The hyperfine ground state of a trapped electron with 72 nuclei

A spin 1/2, S₁, has H = Σ A S₁·I (model values, MHz) with 6 × ³⁹K (I = 3/2, A = 20), 6 × ¹⁹F (I = 1/2, A = 12), 12 × ³⁵Cl (I = 3/2, A = 8), 24 × ³⁵Cl (I = 3/2, A = 3) and 24 × ²³Na (I = 3/2, A = 1). Bound the lowest energy E₀.

Bounds are rounded outwards (lower ones down, upper ones up), term by term in the sums for δ. Errors come from the printed bounds.

E₀ is at least the sum of the minima of H's parts, and for spins a ≤ b a dot product lies between −a(b+1) and ab. Nucleus by nucleus, E₀ ≥ −6×20×(1/2)×(3/2 + 1) − 6×12×(1/2)×(1/2 + 1) − 12×8×(1/2)×(3/2 + 1) − 24×3×(1/2)×(3/2 + 1) − 24×1×(1/2)×(3/2 + 1) = −444.

Call the groups' total spins S₂ to S₆. A star of bonds has no sign problem, so by Perron–Frobenius the ground state has each at its largest size, K = 6×3/2 = 9 for S₂, 6×1/2 = 3 for S₃, 12×3/2 = 18 for S₄, 24×3/2 = 36 for S₅ and 24×3/2 = 36 for S₆. Lieb–Mattis gives its total spin, S = |9 + 3 + 18 + 36 + 36 − 1/2| = 203/2. The collinear state gives E₀ ≤ −(1/2)×(20×9 + 12×3 + 8×18 + 3×36 + 1×36) = −252, and group by group E₀ ≥ −20×(1/2)×(9 + 1) − 12×(1/2)×(3 + 1) − 8×(1/2)×(18 + 1) − 3×(1/2)×(36 + 1) − 1×(1/2)×(36 + 1) = −274.

Slice the couplings into nested layers, each with one coupling to a sum of spins S(…):
  8 S₁·S₂ ≥ −8×(1/2)×(9 + 1) = −40
  4 S₁·S(2,3) ≥ −4×(1/2)×(12 + 1) = −26
  5 S₁·S(2,3,4) ≥ −5×(1/2)×(30 + 1) = −77.5
  2 S₁·S(2,3,4,5) ≥ −2×(1/2)×(66 + 1) = −67
  S₁·S(2…6) ≥ −1×(1/2)×(102 + 1) = −51.5
So E₀ ≥ −262.

For spin 1/2 and A > 0 the ground state has every group up and the central spin down, mixed with single flip-flops. Its energy is −ΣAK/2 − δ, where the secular equation reads δ = Σ A²K/(2ΣAK + 2δ − A). Here 2ΣAK = 1008 and A²K = 20²×9 = 3600, 12²×3 = 432, 8²×18 = 1152, 3²×36 = 324, 1²×36 = 36. The right side falls with δ, so upper and lower bounds alternate, starting from half the largest A:
  δ ≤ 10 gives δ ≥ 3600/1008 + 432/1016 + 1152/1020 + 324/1025 + 36/1027 ≥ 3.571 + 0.425 + 1.129 + 0.316 + 0.035 = 5.476
  δ ≥ 5.476 gives δ ≤ 3600/998.952 + 432/1006.952 + 1152/1010.952 + 324/1015.952 + 36/1017.952 ≤ 3.604 + 0.43 + 1.14 + 0.319 + 0.036 = 5.529
So E₀ ≥ −(1008/4 + 5.529) = −257.529, and E₀ ≤ −257.476.

From above, couple spins of sizes a and b to c (a ⊗ b → c), step by step. In a coupled state Sᵢ acts as gᵢS(X) (projection theorem), with g = 1 at first. Joining X to Y adds the energy G times the product S(X)·S(Y), where G = Σ A gᵢgⱼ over the bonds between them:
  Align S(2,3,4) to 30: g = 1/10 for spin 3, 3/10 for spin 9 and 3/5 for spin 18.
  Align S(5,6) to 72: g = 1/2.
  S₁ with S(2,3,4), 1/2 ⊗ 30 → 59/2: product (899.75 − 0.75 − 930)/2 = −15.5, G = 20×(3/10) + 12×(1/10) + 8×(3/5) = 12, energy −186; g scales by (0.75 − 15.5)/899.75 = −1/61 and 62/61.
  S(1,2,3,4) with S(5,6), 59/2 ⊗ 72 → 203/2: product (10403.75 − 899.75 − 5256)/2 = 2124, G = 3×(−1/61)×(1/2) + 1×(−1/61)×(1/2) = −2/61, energy −4248/61.
So E₀ ≤ −186 − 4248/61 = −15594/61, with S = 203/2.

Diagonalizing 6 states certifies −257.5261 ≤ E₀ ≤ −257.5260 MHz. Measured from the upper end, and relative to the 5.526 that it gains below the collinear state, the errors are 3374% for nuclei, 298% for groups, 81% for layers, 0.054% for δ's lower bound on E₀ and 34% for the coupled state. At total Sᶻ = 203/2, ⟨Sᶻ⟩ ≈ −0.489 for S₁, 8.993 for S₂, 2.999 for S₃, 17.998 for S₄, 35.999 for S₅ and 36.000 for S₆.